From density inequalities to an energy bound: Au³⁰⁺

Au³⁰⁺ (indium-like gold) has 49 electrons and a fixed nucleus, with H = Σᵢ(−½∇ᵢ² − 79/rᵢ) + W (continuum, nonrelativistic, atomic units), where W sums 1/rᵢⱼ over 1176 pairs. A state with density ρ has kinetic energy T ≥ K∫ρ^(5/3) with K = 2.235 (Lieb–Thirring, with Frank, Hundertmark, Jex and Nam's constant), and ⟨W⟩ ≥ D(ρ) − C∫ρ^(4/3) with C = 1.68 (Lieb–Oxford), where D is the Hartree energy. Use them to bound Au³⁰⁺'s lowest energy E.

Bounds are rounded outwards (lower ones down, upper ones up). Gaps and percentages come from the printed numbers.

The Hartree–Fock determinant [Kr] 4d¹⁰ 4f³ ⁴I° gives E ≤ −17421. It has T = 17422 against K∫ρ^(5/3) = 12894, and a repulsion 297 below its Hartree energy against the allowance C∫ρ^(4/3) = 646 (ρ spherically averaged). So Lieb–Thirring gives away 4528, or 26% of T, and Lieb–Oxford 349.

Without W, Lieb–Thirring gives E ≥ −1.471 × 79² × 49^(1/3) ≥ −33595, where the exact shells give −79²(2/2 + 8/8 + 18/18 + 21/32) ≥ −22819. To keep W, use D(ρ) ≥ ∫Vρ − D(σ), which drops D(ρ − σ) ≥ 0. Here σ is a sum of Gaussians of charges q and radii a, with the potential V = Σq erf(r/a)/r. Then E ≥ 49μ − D(σ) + ∫min[Kρ^(5/3) − Cρ^(4/3) − (79/r − V + μ)ρ], minimized over ρ at each point. With (q, a) = (0.71, 0.0055), (4.3, 0.026), (14.8, 0.083), (29.3, 0.23) and μ = −52, E ≥ −26820. That is still 4001 below the bare shells.

Instead, apply Lieb–Thirring only to a share ε of T, just to tame the concave term, and keep the rest exact. As f(ρ) = εKρ^(5/3) − Cρ^(4/3) ≥ −C²ρ/(4εK), that costs about εT + 49C²/(4εK) = 17422ε + 15.5/ε, which suggests ε ≈ 0.030. The full bound is best at ε = 0.029, which leaves 49 electrons in h = −0.4855∇² − 79/r + V − C²/(0.116K), a shift of about 10.9. Then (q, a) = (1.2, 0.011), (5.2, 0.043), (16.1, 0.12), (26.6, 0.34) gives D(σ) ≤ 4977.28 (the unrounded sum of self-energies near 52.2, 251, 862, 830 and cross terms near 159, 181, 106, 741, 455, 1340) and, per electron, the lower bounds 1s² −2788.35, 2s² −502.36, 2p⁶ −483.84, 3s² −154.10, 3p⁶ −145.61, 3d¹⁰ −129.85, 4s² −67.20, 4p⁶ −63.54, 4d¹⁰ −56.93, 4f³ −48.45, so E ≥ −13195.11 − 4977.28 ≥ −18173.

A better line under f is a tangent to its convex envelope g, taken at the local value of σ: f(ρ) ≥ g(σ) + g′(σ)(ρ − σ). For ε = 0.041, g = f above ρ = (C/(2εK))³ = 770, where the determinant has about 13 electrons. Now h = −0.4795∇² − 79/r + V + g′(σ), with (q, a) = (0.17, 0.0057), (1.2, 0.013), (5.3, 0.045), (15.5, 0.12), (26.8, 0.33). The tables give its terms at a few radii (adding V's parts as rounded), and then its filled levels beside the unscreened ones.

r | σ | V | g′(σ)
0.01 | 73500 | 17 + 87 + 131 + 145 + 92 = 472 | 174
0.02 | 19500 | 8 + 58 + 125 + 144 + 92 = 427 | 50.4
0.05 | 4520 | 3 + 24 + 94 + 138 + 91 = 350 | 4.71
0.1 | 1000 | 2 + 12 + 53 + 118 + 89 = 274 | −7.13
0.2 | 193 | 0.8 + 6.0 + 26.5 + 76.1 + 81.6 = 191.0 | −7.70
0.5 | 13.5 | 0.3 + 2.4 + 10.6 + 31.0 + 51.9 = 96.2 | −7.70
1 | 0.0138 | 0.2 + 1.2 + 5.3 + 15.5 + 26.8 = 49.0 | −7.70

subshell | electrons | −79²/(1.918n²) | determinant's orbital energy | level ≥
1s | 2 | −3254 | −2746 | −2702.21
2s | 2 | −813 | −497 | −492.36
2p | 6 | −813 | −478 | −476.25
3s | 2 | −362 | −148 | −150.05
3p | 6 | −362 | −140 | −142.35
3d | 10 | −362 | −124 | −127.88
4s | 2 | −203 | −59.6 | −64.02
4p | 6 | −203 | −55.7 | −60.58
4d | 10 | −203 | −48.6 | −54.23
4f | 3 | −203 | −40.3 | −45.74

With D(σ) ≤ 5017.57 (the unrounded sum of self-energies near 2.02, 44.2, 249, 799, 868 and cross terms near 16.2, 22.4, 24.7, 15.6, 153, 174, 110, 723, 481, 1335) and ∫[σg′(σ) − g(σ)] ≤ 181.72, E ≥ −12850.68 − 5017.57 − 181.72 ≥ −18050. Other shares, with σ refitted, give:

ε | constant shift: E ≥ | tangent: E ≥ | gain
0.01 | −18848 | −18845 | 3
0.02 | −18251 | −18217 | 34
0.08 | −18810 | −18168 | 642
0.2 | −21487 | −18767 | 2720

Evaluating each step in the determinant splits the gap (uncertified):

step | constant, ε = 0.029 | tangent, ε = 0.041
Lieb–Oxford | 349 | 349
Lieb–Thirring on εT | 131 | 186
replacing f by a line | 262 | 87
D(ρ − σ) | 1 | 1
the rest (orbital relaxation, mesh and rounding) | 9 | 6

The pointwise, constant and tangent bounds miss the determinant by 54%, 4.3% and 3.6% of its energy. In the last, Lieb–Oxford causes 55% of the gap. The bound −18050 closes 88% of the bare shells' gap. Onsager's smearing, which needs no share of T, gives the best bound, E ≥ −17703. The pointwise, constant and tangent bounds took 1, 2 and 9 seconds, but the constant one started from the σ of Onsager's bound, which took 7.